Bazley's projection for a perturbed oscillator on the line

(a) A particle on the line has H = −d²/dx² + V with V = V₀ + P, V₀ = x²/4 and P = 12/(x² + 2)² (ħ²/2m = 1). E₀ is its lowest energy. Bound E₀ from below using only matrix elements of 1/P.
(b) As in (a), with V₀ = x².
(c) As in (a), with V₀ = 4x².

Bounds are rounded outwards (lower ones down, upper ones up). Gaps and percentages come from the rounded numbers as printed.

(a) The ground state has no node, so work among even states. By symmetry all formulas are written for x > 0.

With V₀ alone the levels are eₙ = (1/2)(4n + 1), so E₀ ≥ 1/2. As P > 0, Cauchy–Schwarz gives P ≥ Σ|φᵢ⟩(M⁻¹)ᵢⱼ⟨φⱼ| over the first few eigenfunctions, with Mᵢⱼ = (φᵢ, φⱼ/P). This leaves all other levels unmoved. Here 1/P = x⁴/12 + x²/3 + 1/3. In units of ‖φ₀‖², integrals are averages over e^(−x²/2), with ⟨xⁿ⁺²⟩/⟨xⁿ⟩ = n + 1.

Start with φ₀ = e^(−x²/4):
  M₀₀ = ⟨1/3 + x²/3 + x⁴/12⟩ = 1/3 + 1/3 + 1/4 = 11/12
The lowest level moves to 1/2 + 12/11 = 35/22, which is under e₁ = 5/2 and so bounds E₀.

Add φ₁ = (1 − x²)e^(−x²/4), of energy 5/2 and squared norm 2:
  M₀₁ = ⟨1/3 − x⁴/4 − x⁶/12⟩ = 1/3 − 3/4 − 5/4 = −5/3
  M₁₁ = ⟨1/3 − x²/3 − x⁴/4 + x⁶/6 + x⁸/12⟩ = 1/3 − 1/3 − 3/4 + 5/2 + 35/4 = 21/2
On this span the operator is diag(e) + M⁻¹diag(‖φ‖²) = [[2005/986, 240/493], [120/493, 2729/986]]. Its characteristic equation 1972E² − 9468E + 10865 = 0 has no root below 1.897, which is under e₂ = 9/2 and so bounds E₀.

Upper bound. Take ψ = (2 + 4x²/3 + x⁴/6)φ with φ = e^(−x²/3), where the prefactor cancels the denominator of P. Averaging over the normalized φ², ⟨xⁿ⁺²⟩/⟨xⁿ⟩ = 3(n + 1)/4, so ⟨x²⟩ = 3/4, ⟨x⁴⟩ = 27/16, ⟨x⁶⟩ = 405/64, ⟨x⁸⟩ = 8505/256 and ⟨x¹⁰⟩ = 229635/1024. Then
  norm = ⟨x⁸/36 + 4x⁶/9 + 22x⁴/9 + 16x²/3 + 4⟩ = 945/1024 + 45/16 + 33/8 + 4 + 4 = 16241/1024
  kinetic = ⟨x¹⁰/81 + 4x⁸/81 − 20x⁶/81 − 16x⁴/27 + 16x²/9⟩ = 2835/1024 + 105/64 − 25/16 − 1 + 4/3 = 9769/3072
  potential = ⟨x¹⁰/144 + x⁸/9 + 11x⁶/18 + 5x⁴/3 + 5x² + 12⟩ = 25515/16384 + 945/256 + 495/128 + 45/16 + 15/4 + 12 = 453483/16384
and E₀ ≤ (9769/3072 + 453483/16384)/(16241/1024) < 1.946.

So 1.897 ≤ E₀ ≤ 1.946, a gap of 3.4% of the shift that P causes (1.44). Numerically (uncertified) E₀ ≈ 1.9408. On the same scale the lower bounds 0.500, 1.590 and 1.897 miss it by 100%, 24% and 3.0%, and the upper by 0.36%.

(b) With V₀ alone the levels are eₙ = 4n + 1, so E₀ ≥ 1. Here 1/P = x⁴/12 + x²/3 + 1/3. In units of ‖φ₀‖², integrals are averages over e^(−x²), with ⟨xⁿ⁺²⟩/⟨xⁿ⟩ = (n + 1)/2.

Start with φ₀ = e^(−x²/2):
  M₀₀ = ⟨1/3 + x²/3 + x⁴/12⟩ = 1/3 + 1/6 + 1/16 = 9/16
The lowest level moves to 1 + 16/9 = 25/9, which is under e₁ = 5 and so bounds E₀.

Add φ₁ = (1 − 2x²)e^(−x²/2), of energy 5 and squared norm 2:
  M₀₁ = ⟨1/3 − x²/3 − 7x⁴/12 − x⁶/6⟩ = 1/3 − 1/6 − 7/16 − 5/16 = −7/12
  M₁₁ = ⟨1/3 − x² + x⁴/12 + x⁶ + x⁸/3⟩ = 1/3 − 1/2 + 1/16 + 15/8 + 35/16 = 95/24
On this span the operator is diag(e) + M⁻¹diag(‖φ‖²) = [[6733/2173, 1344/2173], [672/2173, 12161/2173]]. Its characteristic equation 2173E² − 18894E + 37265 = 0 has no root below 3.024, which is under e₂ = 9 and so bounds E₀.

Upper bound. Take ψ = (2 + 3x²/2 + x⁴/4)φ with φ = e^(−3x²/4), where the prefactor cancels the denominator of P. Averaging over the normalized φ², ⟨xⁿ⁺²⟩/⟨xⁿ⟩ = (n + 1)/3, so ⟨x²⟩ = 1/3, ⟨x⁴⟩ = 1/3, ⟨x⁶⟩ = 5/9, ⟨x⁸⟩ = 35/27 and ⟨x¹⁰⟩ = 35/9. Then
  norm = ⟨x⁸/16 + 3x⁶/4 + 13x⁴/4 + 6x² + 4⟩ = 35/432 + 5/12 + 13/12 + 2 + 4 = 3275/432
  kinetic = ⟨9x¹⁰/64 + 15x⁸/16 + 25x⁶/16⟩ = 35/64 + 175/144 + 125/144 = 505/192
  potential = ⟨x¹⁰/16 + 3x⁸/4 + 13x⁶/4 + 27x⁴/4 + 10x² + 12⟩ = 35/144 + 35/36 + 65/36 + 9/4 + 10/3 + 12 = 989/48
and E₀ ≤ (505/192 + 989/48)/(3275/432) = 40149/13100 < 3.065.

So 3.024 ≤ E₀ ≤ 3.065, a gap of 2.0% of the shift that P causes (2.06). Numerically (uncertified) E₀ ≈ 3.0597. On the same scale the lower bounds 1.000, 2.777 and 3.024 miss it by 100%, 14% and 1.7%, and the upper by 0.26%.

(c) With V₀ alone the levels are eₙ = 2(4n + 1), so E₀ ≥ 2. Here 1/P = x⁴/12 + x²/3 + 1/3. In units of ‖φ₀‖², integrals are averages over e^(−2x²), with ⟨xⁿ⁺²⟩/⟨xⁿ⟩ = (n + 1)/4.

Start with φ₀ = e^(−x²):
  M₀₀ = ⟨1/3 + x²/3 + x⁴/12⟩ = 1/3 + 1/12 + 1/64 = 83/192
The lowest level moves to 2 + 192/83 = 358/83, which is under e₁ = 10 and so bounds E₀.

Add φ₁ = (1 − 4x²)e^(−x²), of energy 10 and squared norm 2:
  M₀₁ = ⟨1/3 − x² − 5x⁴/4 − x⁶/3⟩ = 1/3 − 1/4 − 15/64 − 5/64 = −11/48
  M₁₁ = ⟨1/3 − 7x²/3 + 11x⁴/4 + 14x⁶/3 + 4x⁸/3⟩ = 1/3 − 7/12 + 33/64 + 35/32 + 35/64 = 61/32
On this span the operator is diag(e) + M⁻¹diag(‖φ‖²) = [[63578/14221, 8448/14221], [4224/14221, 158146/14221]]. Its characteristic equation 14221E² − 221724E + 704516 = 0 has no root below 4.444, which is under e₂ = 18 and so bounds E₀.

Upper bound. Take ψ = (2 + x²)φ with φ = e^(−7x²/6), where the prefactor cancels the denominator of P. Averaging over the normalized φ², ⟨xⁿ⁺²⟩/⟨xⁿ⟩ = 3(n + 1)/14, so ⟨x²⟩ = 3/14, ⟨x⁴⟩ = 27/196 and ⟨x⁶⟩ = 405/2744. Then
  norm = ⟨x⁴ + 4x² + 4⟩ = 27/196 + 6/7 + 4 = 979/196
  kinetic = ⟨49x⁶/9 + 112x⁴/9 + 64x²/9⟩ = 45/56 + 12/7 + 32/21 = 97/24
  potential = ⟨4x⁶ + 16x⁴ + 16x² + 12⟩ = 405/686 + 108/49 + 24/7 + 12 = 12501/686
and E₀ ≤ (97/24 + 12501/686)/(979/196) < 4.4575.

So 4.4440 ≤ E₀ ≤ 4.4575, a gap of 0.55% of the shift that P causes (2.46). Numerically (uncertified) E₀ ≈ 4.45621. On the same scale the lower bounds 2.0000, 4.3132 and 4.4440 miss it by 100%, 5.8% and 0.50%, and the upper by 0.052%.